15 pairs in 30 evenly spaced levels, with two bands

A grain has 30 twofold levels at ε₁, …, ε₃₀ = 0, 1, …, 29. With b_i† creating a pair in level i and n_i = b_i†b_i = 0 or 1, H = Σ 2ε_i n_i − Σ G_ij b_i†b_j, where G_ij = 0.5 among odd levels, 0.25 among even ones and 0.1 between the two. Bound the lowest energy E of 30 electrons that are all paired (1.6×10⁸ states).

Bounds are rounded outwards (lower ones down, upper ones up). Gaps come from the printed numbers.

The best single filling of 15 levels gives E ≤ 210 − 5.75 = 204.25. Second-order perturbation theory lowers that by 0.5²/4 + 0.5²/8 + 0.5²/8 + 0.5²/12 + … (225 terms) ≈ 0.823, to 203.427, which the bounds below show to be over E. ⟨H⟩ is linear in the positive matrix P_ij = ⟨b_i†b_j⟩ of trace 15, and a single pair's energies are ≥ −0.83, 1.67, 3.35, 5.70, …, so E ≥ 15·(−0.83) = −12.45. Yang's cap of 15·16/30 = 8 on P's eigenvalues gives E ≥ 8·(−0.83) + 7·1.67 ≥ 5.05.

Projected BCS gives E ≤ 203.158, a gain of 1.092 on the single filling, and gaps are shares of that. Minimizing ⟨H⟩ under more and more conditions that every state obeys (⪰ 0 marks a Gram matrix) gives lower bounds:
(1) P ⪰ 0, ⟨n_i⟩ ≤ 1 and Σ⟨n_i⟩ = 15 (465 moments, 0.3 s): E ≥ 140.515, gap 5737%. This optimum has |P(1,2)| = 1.00, above √((1 − ⟨n₁⟩)(1 − ⟨n₂⟩)) = √((1 − 1.00)(1 − 1.00)), which (2) forbids.
(2) Holes, ⟨b_i b_j†⟩ ⪰ 0 (465 moments, 0.3 s): E ≥ 202.889, gap 25%.
(3) Positive density matrices for all 435 sets of two levels (900 moments, 2 s): E ≥ 202.889, no gain to these digits.
(4) ⟨n_i n_j⟩ ⪰ 0 and Σ_j ⟨n_i n_j⟩ = 15⟨n_i⟩ (900 moments, 2 s): E ≥ 202.890, gap 25%. This optimum violates (5), with the eigenvalue −0.0099 at k = 14.
(5) The 60 matrices ⟨m b_i†b_j + (1 − m) b_j b_i†⟩ ⪰ 0, with m = n_k or 1 − n_k and i, j ≠ k (900 moments, 4 s): E ≥ 202.890, no gain to these digits.
At (5), dropping (2) gives 202.854, (3) gives 202.889 and (4) gives 202.889.

Some of the moments at some of these optima (uncertified), beside the trial states':
optimum | (1) | (2) | (4) | projected BCS
⟨n₁⟩ | 1.00 | 1.00 | 1.00 | 1.00
⟨n₁₂⟩ | 1.00 | 0.99 | 0.99 | 1.00
⟨n₁₃⟩ | 1.00 | 0.96 | 0.97 | 0.98
⟨n₁₄⟩ | 0.37 | 0.98 | 0.98 | 0.99
⟨n₁₅⟩ | 0.69 | 0.90 | 0.91 | 0.94
⟨n₁₆⟩ | 0.11 | 0.04 | 0.04 | 0.02
⟨n₁₇⟩ | 0.28 | 0.09 | 0.08 | 0.05
⟨n₁₈⟩ | 0.05 | 0.01 | 0.01 | 0.005
⟨n₁₉⟩ | 0.15 | 0.03 | 0.03 | 0.02
⟨n₃₀⟩ | 0.01 | 0.0006 | 0.0006 | 0.0003
P(15,1) | 0.83 | 0.02 | 0.01 | 0.01
P(15,14) | 0.51 | 0.04 | 0.04 | 0.02
P(15,16) | 0.28 | 0.14 | 0.13 | 0.08
P(15,17) | 0.44 | 0.23 | 0.22 | 0.15
P(15,30) | 0.07 | 0.01 | 0.01 | 0.01
P's top eigenvalue | 15.00 | 1.30 | 1.29 | 1.20

So E is 202.890 to 203.158, with the lower bound from step (4), whose own certificate isn't printed. Other sectors are bounded by separate runs of step (5) and of the trial states. With levels 15 and 16 blocked by single electrons (energy 14 + 15) and 14 pairs in the rest, the total is 204.919 to 205.042. Breaking that pair changes the energy by 1.761 to 2.152, against 1 without interaction. With levels 14 and 16 blocked by single electrons (energy 13 + 15) and 14 pairs in the rest, the total is 205.334 to 205.504. Breaking that pair changes the energy by 2.176 to 2.614, against 2 without interaction.